Delsarte–Yudin bounds for 91 particles on the sphere S² with the Riesz repulsion 1/r⁵

N = 91 classical particles lie on the unit sphere in ℝ³, and r is the chord between two. The energy E sums 1/r⁵ over all 4095 pairs, and E₀ is its minimum.

Bounds are rounded outwards (lower ones down, upper ones up). Gaps come from the printed bounds, and shares of the gap are rounded so that they add up.

With t = x·y = 1 − r²/2, a pair has f(t) = 1/(2 − 2t)^(5/2). The zonal polynomials of S² are P₁ = t, P₂ = (3t² − 1)/2, P₃ = (5t³ − 3t)/2, P₄ = (35t⁴ − 30t² + 3)/8, P₅ = (63t⁵ − 70t³ + 15t)/8, P₆ = (231t⁶ − 315t⁴ + 105t² − 5)/16, P₇ = (429t⁷ − 693t⁵ + 315t³ − 35t)/16, … By the addition theorem, each structure factor S_k = 1 + (2/91) Σ_pairs P_k(t) is a sum of squares. For h = Σ c_k P_k,
E = 4140.5 c₀ − 45.5 h(1) + Σ_pairs (f − h) + 45.5 Σ_(k≥1) c_k S_k,
so E₀ ≥ 4140.5 c₀ − 45.5 h(1) if h ≤ f and c₁, c₂, … ≥ 0.

Where should h touch f? The uniform moments are ⟨t^j⟩ = 0, 1/3, 0, 1/5, 0, 1/7, 0, 1/9, 0, … If S₁ to S_m vanished, a particle's 90 partners would have Σ t^j = 91⟨t^j⟩ − 1 = −1, 88/3, −1, 86/5, −1, 12, −1, 82/9, −1, … up to j = m. Rule m, the Gauss or Radau quadrature for these sums, puts w partners at each root t of a polynomial. As f's derivatives are nonnegative, its Hermite interpolant there is an h ≤ f. Each has c_k ≥ 0, and proves E₀ ≥ 45.5 Σ w f. The last column is the rule's own 1 + Σ w P_(m+1)(t), which no real configuration can make negative. The table skips some m, and its entries are calculated from the unrounded t and w.
m | polynomial | t (w) | f(t) | lower bound | S_(m+1)
1 | 90t + 1 | −0.011 (90) | 0.1720 | 704 | −44
2 | (t + 1)(267t − 85) | −1 (22.49), 0.318 (67.51) | 0.03125, 0.4608 | 1447 | −48
3 | 261t² + 6t − 85 | −0.582 (44.97), 0.559 (45.03) | 0.05613, 1.371 | 2924 | −33
4 | (t + 1)(425t² − 158t − 85) | −1 (9.99), −0.298 (46.08), 0.670 (33.93) | 0.03125, 0.09202, 2.830 | 4576 | −36
7 | 2625t⁴ + 140t³ − 2190t² − 60t + 213 | −0.863 (15.61), −0.349 (29.26), 0.322 (29.28), 0.837 (15.85) | 0.03731, 0.08361, 0.4662, 16.58 | 12711 | −23
12 | (t + 1)(3003t⁶ − 990t⁵ − 3465t⁴ + 900t³ + 945t² − 150t − 35) | −1 (1.81), −0.857 (10.63), −0.549 (16.94), −0.138 (19.89), 0.296 (18.94), 0.668 (14.34), 0.909 (7.45) | 0.03125, 0.03760, 0.05918, 0.1281, 0.4256, 2.781, 71.64 | 26647 | −16
16 | degree 9 | −1 (1.02), −0.919 (6.12), …, 0.482 (13.22), 0.741 (10.15), 0.920 (6) | 0.03125, 0.03466, …, 0.9157, 5.190, 98.82 | 30294 | −1.1
17 | degree 9 | −0.986 (1.88), −0.900 (6.08), …, 0.484 (13.14), 0.742 (10.12), 0.920 (6) | 0.03181, 0.03553, …, 0.9227, 5.210, 98.94 | 30306 | 17
At m = 18, the rule has a root outside (−1, 1). Rule 17 has S₁₉ = 6.8, S₂₀ = −10, S₂₁ = 2.0, S₂₂ = −1.8, S₂₃ = 0.93.

For an explicit h of degree 7, round the nodes to −0.9, −0.9, −0.3, −0.3, 0.3, 0.3, 0.8, 0.8 (doubled where h is tangent). Calculated unrounded and shown to 4 decimals, f's divided differences are
order 0: 0.0355, 0.0355, 0.0917, 0.0917, 0.4312, 0.4312, 9.8821, 9.8821
order 1: 0.0467, 0.0937, 0.1764, 0.5658, 1.54, 18.9018, 123.5265
order 2: 0.0782, 0.1379, 0.6489, 1.6237, 34.7237, 209.2493
order 3: 0.0994, 0.4258, 1.6247, 30.0908, 349.0512
order 4: 0.272, 0.9991, 25.8783, 289.964
order 5: 0.6059, 14.6348, 240.0779
order 6: 8.2523, 132.6136
order 7: 73.1537
h = 0.0355 + 0.0467(t + 0.9) + 0.0782(t + 0.9)² + 0.0994(t + 0.9)²(t + 0.3) + 0.272(t + 0.9)²(t + 0.3)² + 0.6059(t + 0.9)²(t + 0.3)²(t − 0.3) + 8.2523(t + 0.9)²(t + 0.3)²(t − 0.3)² + 73.1537(t + 0.9)²(t + 0.3)²(t − 0.3)²(t − 0.8)
= −0.1581 + 0.1715t + 8.8472t² + 7.7301t³ − 53.8279t⁴ − 43.7944t⁵ + 81.406t⁶ + 73.1537t⁷
= 3.6548 + 10.425 P₁ + 13.9041 P₂ + 14.6627 P₃ + 13.0698 P₄ + 9.4447 P₅ + 5.6385 P₆ + 2.7283 P₇.
Here f − h = (t + 0.9)²(t + 0.3)²(t − 0.3)²(t − 0.8)² f⁽⁸⁾(ξ)/40320 ≥ 0, h(1) = 73.528 and E₀ ≥ 11787.

Rule 17 violates S₂₀ ≥ 0. Linear programs go further, with h ≤ f proved in interval arithmetic.
degree | k > 17 held at S_k ≈ 0 | nearest shells t (w) with w ≥ 0.01, uncertified | lower bound | next S_k ≤ −0.002 (k ≤ 44) | seconds
20 | 20 | 0.486 (12.99), 0.742 (10.08), 0.92 (5.99) | 30319 | S₂₁ = −5.5 | 0.1
21 | 19, 20, 21 | 0.489 (12.74), 0.743 (10.03), 0.921 (5.99) | 30332 | S₂₂ = −7.3 | 0.1
22 | 19, 20, 21, 22 | 0.501 (11.66), 0.744 (9.87), 0.921 (5.97) | 30367 | S₂₃ = −6.5 | 0.1
23 | 19, 20, 21, 22, 23 | 0.521 (9.47), 0.746 (9.68), 0.921 (5.95) | 30399 | S₂₄ = −8.4 | 0.1
44 | 19, 20, 21, 22, 23, 24, 25, 26, 27, 28, 29, 33, 34, 38, 39, 40, 42, 43, 44 | 0.698 (5.41), 0.771 (5.49), 0.921 (5.83) | 30565 | – | 0.2

The best of 1000 numerical descents has, numerically, the point group C2, 46 kinds of site and the Delaunay coordinations 5 (×12), 6 (×79), with t from −0.999 to 0.933. Its verified energy gives 30565 ≤ E₀ ≤ 31255. Relative to the upper bound, the gap is 98% at degree 1, 95% at 2, 91% at 3, 85% at 4, 59% at 7, 15% at 12, 3.1% at 16, 3.0% at 17, 3.0% at 20, 3.0% at 21, 2.8% at 22, 2.7% at 23 and 2.2% at 44.

Of the remaining gap of 690, Σ (f − h) supplies 58.1% (all shares are uncertified, and from unrounded values). Here the trial's pairs are assigned to the relaxed optimum's nearest shell in t, for the first 7 of 19:
r | partners, relaxed | partners, trial | share of gap
0.397 | 5.83 | 5.87 | 54.1%
0.677 | 5.49 | 5.74 | 2.8%
0.777 | 5.41 | 5.38 | 0.4%
1.007 | 9.83 | 9.76 | 0.3%
1.129 | 4.79 | 5.3 | 0.1%
1.280 | 5.33 | 4.37 | under 0.1%
1.320 | 7.04 | 7.54 | under 0.1%
The S_k supply 41.9%, with 21.1% from those that the next table leaves out. Forbidding P_k at degree 44 adds the last column to the relative gap. A 0 means zero within the solvers' tolerance.
k | c_k | relaxed S_k | trial S_k | share of gap | loss
1 | 52.1 | 0 | 2.9×10⁻⁸ | under 0.1% | 97%
2 | 79.5 | 0 | 0.00019 | 0.1% | 95%
12 | 26.6 | 0 | 0.023 | 4.0% | 16%
15 | 3.90 | 0 | 0.077 | 2.0% | 2.8%
16 | 1.11 | 0 | 0.42 | 3.1% | 0.40%
17 | 0 | 5.0 | 6.7 | 0% | 0
18 | 0 | 10 | 5.9 | 0% | 0
19 | 0.553 | 0 | 0.49 | 1.8% | 0.19%
20 | 1.26 | 0 | 0.72 | 6.0% | 0.45%
21 | 1.82 | 0 | 0.32 | 3.8% | 0.41%

No slack term can exceed the gap, so a ground state has every r ≥ 0.24 (by interval bounds on the last f − h; the trial's least is 0.367) and S₁ ≤ 690/(45.5c₁) ≤ 0.30, or |Σx| ≤ 5.3.